Error bounds on the kinetic energy of sulfine

Sulfine, H₂CSO, has a symmetric H₂C–S unit in the yz plane, with z pointing from C to S, and O turned about z by τ from the +y side. It has C–H = 1.09 Å, C–S = 1.62 Å, S–O = 1.50 Å, ∠HCS = 119°, ∠CSO = 114° and τ = 0°. Ĥ is the Coulomb Hamiltonian of 14 electrons (18 more are frozen) in 10 orbitals: 9a′² 10a′² 11a′² 2a″² 12a′² 13a′² 3a″² of Hartree–Fock (RHF) in cc-pVDZ, and the lowest 3 of the 5 virtual combinations closest to the STO-3G space. Its rounded integrals define a finite-basis problem, not the continuum one. Energies are in mEh, with totals counted from E(RHF) = −511.333 Eh. The Fock levels are 9a′ −813, 10a′ −663 (47% on C), 11a′ −623 (38% on O), 2a″ −560 (47% on S), 12a′ −534 (51% on O), 13a′ −422 (62% on O), 3a″ −370 (45% on C), 4a″ 132 (47% on C), 14a′ 439 (42% on S) and 15a′ 495 (41% on S). Percentages are uncertified weights of orbitals on sets of like atoms and, below, of vectors in excitations i → a of the RHF determinant (only the largest are listed).

ψ is the lowest of 2528 ¹A′ states (in Cs), and A is the kinetic energy, ½Σp² over the 14 active electrons (in Eh). Operators are projected on these states. Enclose ⟨A⟩ in ψ from the means E, a and standard deviations σ, Δ of Ĥ, A in trial states φ: configuration interaction truncated by excitation rank. A sharp floor under the second level may be used. Bounds are rounded outwards. Widths are taken from the printed bounds; other table entries, intermediate steps and diagnostics use unrounded values.

As an exception, ratios quoted in the text come from the printed numbers. Bounds on sin θ are rounded up, and the worst-case cos θ down.

The one-electron matrix of A has the rounded eigenvalues 0.96, 1.16, 1.17, 1.98, 2.04, 2.31, 2.63, 2.92, 3.75, 4.05. Filling the unrounded ones from either end with 7 pairs gives A₋ = 24.5 ≤ A ≤ A₊ = 39.4. Shell by shell, RHF gives 2×2.016 (9a′) + 2×1.140 (10a′) + 2×2.053 (11a′) + 2×1.788 (2a″) + 2×2.089 (12a′) + 2×2.228 (13a′) + 2×1.640 (3a″) ≈ 25.91. The determinant's Δ² = 2×0.600² (3a″ → 4a″) + 2×0.521² (9a′ → 15a′) + 2×0.516² (9a′ → 14a′) + 2×0.400² (11a′ → 15a′) + 2×0.347² (13a′ → 15a′) + 2×0.238² (10a′ → 14a′) + … ≈ 1.60², and its σ² = 292² is 15% 3a″² → 4a″², 10% 13a′ 3a″ → 4a″ 15a′ and 6.9% 2a″ 12a′ → 4a″ 14a′. The second ¹A′ level (66% 3a″ → 4a″), rounded down, is β = 216. A verified Cholesky factorization of Ĥ − β plus a rank-one term proves that only ψ lies below it (this step needs the whole matrix, and is not timed below).

Write ψ = φ cos θ + χ sin θ, with χ ⊥ φ. Any admixture of levels above β adds to the spread of φ's energy, so (Temple, Eckart) tan θ ≤ σ/(β − E), which for CISD is 105.4/(216 + 66.7): at worst, sin θ = 0.350 and cos θ = 0.9367. If B ⪰ 0 has mean b in φ, Cauchy–Schwarz gives ⟨B⟩ ≥ ⟨ψ|B|φ⟩²/b ≥ (b cos θ − Δ sin θ)²/b for a positive bracket (Weinhold). Here a = 26.02 and Δ = 1.564. For B = A − 24.5 the bracket is 1.52×0.9367 − 1.564×0.350 = 0.88, so ⟨A⟩ ≥ 24.5 + 0.88²/1.52 ≈ 25.0. For B = 39.4 − A the bracket is 13.38×0.9367 − 1.564×0.350 = 11.99, so ⟨A⟩ ≤ 39.4 − 11.99²/13.38 ≈ 28.7.

The same steps for each trial state, with the milliseconds taken to find it, give:
φ | dimension | ms | E | σ | a | Δ | sin θ ≤ | lower | upper
RHF | 1 | <0.1 | 0.0 | 292 | 25.91 | 1.60 | 0.804 | A₋ | 36.1
CISD | 136 | 0.8 | −66.7 | 105 | 26.02 | 1.56 | 0.350 | 25.0 | 28.7
CISDT | 604 | 14 | −70.1 | 57.7 | 26.04 | 1.58 | 0.198 | 25.4 | 27.2
CISDTQ | 1528 | 250 | −71.4 | 15.1 | 26.05 | 1.58 | 0.0526 | 25.88 | 26.26
CISDTQ5 | 2268 | 820 | −71.5 | 4.19 | 26.054 | 1.58 | 0.0146 | 26.008 | 26.103

The RHF value, 25.9083, is first excluded by CISDTQ5, and that proves that correlation in this space raises ⟨A⟩ by 0.099 to 0.195 Eh. The width at CISDTQ5 is 65% of 0.146, the distance from RHF's 25.908 to the uncertified true 26.054.

Diagonalization (uncertified) gives E₀ = −71.49 and ⟨A⟩ = 26.0543, and locates the slack. For some of the trial states, the table compares the bound on sin θ that an exact E₀ would allow with the true value, and then shows what the error χ is made of and how much it changes ⟨A⟩:
φ | E − E₀ | Eckart's √((E − E₀)/(β − E₀)) | true sin θ | χ | cosine of χ and (A − a)φ | linear term, sin 2θ ⟨χ, Aφ⟩ | ⟨A⟩ − a
CISD | 4.8 | 0.13 | 0.053 | 61% triples | 0.16 | 0.026 | 0.036
CISDT | 1.4 | 0.071 | 0.026 | 91% quadruples | 0.071 | 0.0059 | 0.0095
CISDTQ | 0.061 | 0.015 | 0.0043 | 87% 5-fold excitations | 0.035 | 0.00048 | 0.00059
CISDTQ5 | 0.0044 | 0.0040 | 0.0011 | 98% 6-fold excitations | 0.013 | 4.3×10⁻⁵ | 5.3×10⁻⁵

At CISDT, the bound on sin θ is 7.6 times the truth: it allows for an error only 287 above E₀, while the root-mean-square excitation is 2190. For CISDT, (A − a)φ is 77% singles and χ mainly quadruples, and taking the two as parallel overstates the linear term 14-fold.

With CISDTQ5's sin θ ≤ 0.0146, other observables are bounded too:
observable | range | RHF | a | Δ | lower | upper
dipole moment μ_z, Σqz over all charges q, about the centre of nuclear charge (in D) | [−37.4, 31.7] | −2.78 | −2.34 | 6.22 | −2.54 | −2.15
number of promoted electrons, the total occupation of the orbitals that RHF leaves empty | [0, 6] | 0 | 0.148 | 0.528 | 0.132 | 0.165

Varying C–S, with new orbitals, CISDTQ5 gives:
C–S | β − E | σ | sin θ ≤ | range | a | Δ | lower | upper
1.40 Å | 332 | 3.48 | 0.0105 | [24.5, 37.1] | 26.283 | 1.47 | 26.251 | 26.315
1.62 Å | 287 | 4.19 | 0.0146 | [24.5, 39.4] | 26.054 | 1.58 | 26.008 | 26.103
1.90 Å | 229 | 9.47 | 0.0414 | [24.4, 39] | 26.05 | 1.47 | 25.92 | 26.20
2.20 Å | 152 | 13.0 | 0.0854 | [24.4, 38.3] | 26.60 | 1.42 | 26.35 | 26.93
2.60 Å | 49 | 6.76 | 0.136 | [24.3, 37.9] | 27.38 | 1.32 | 26.97 | 27.93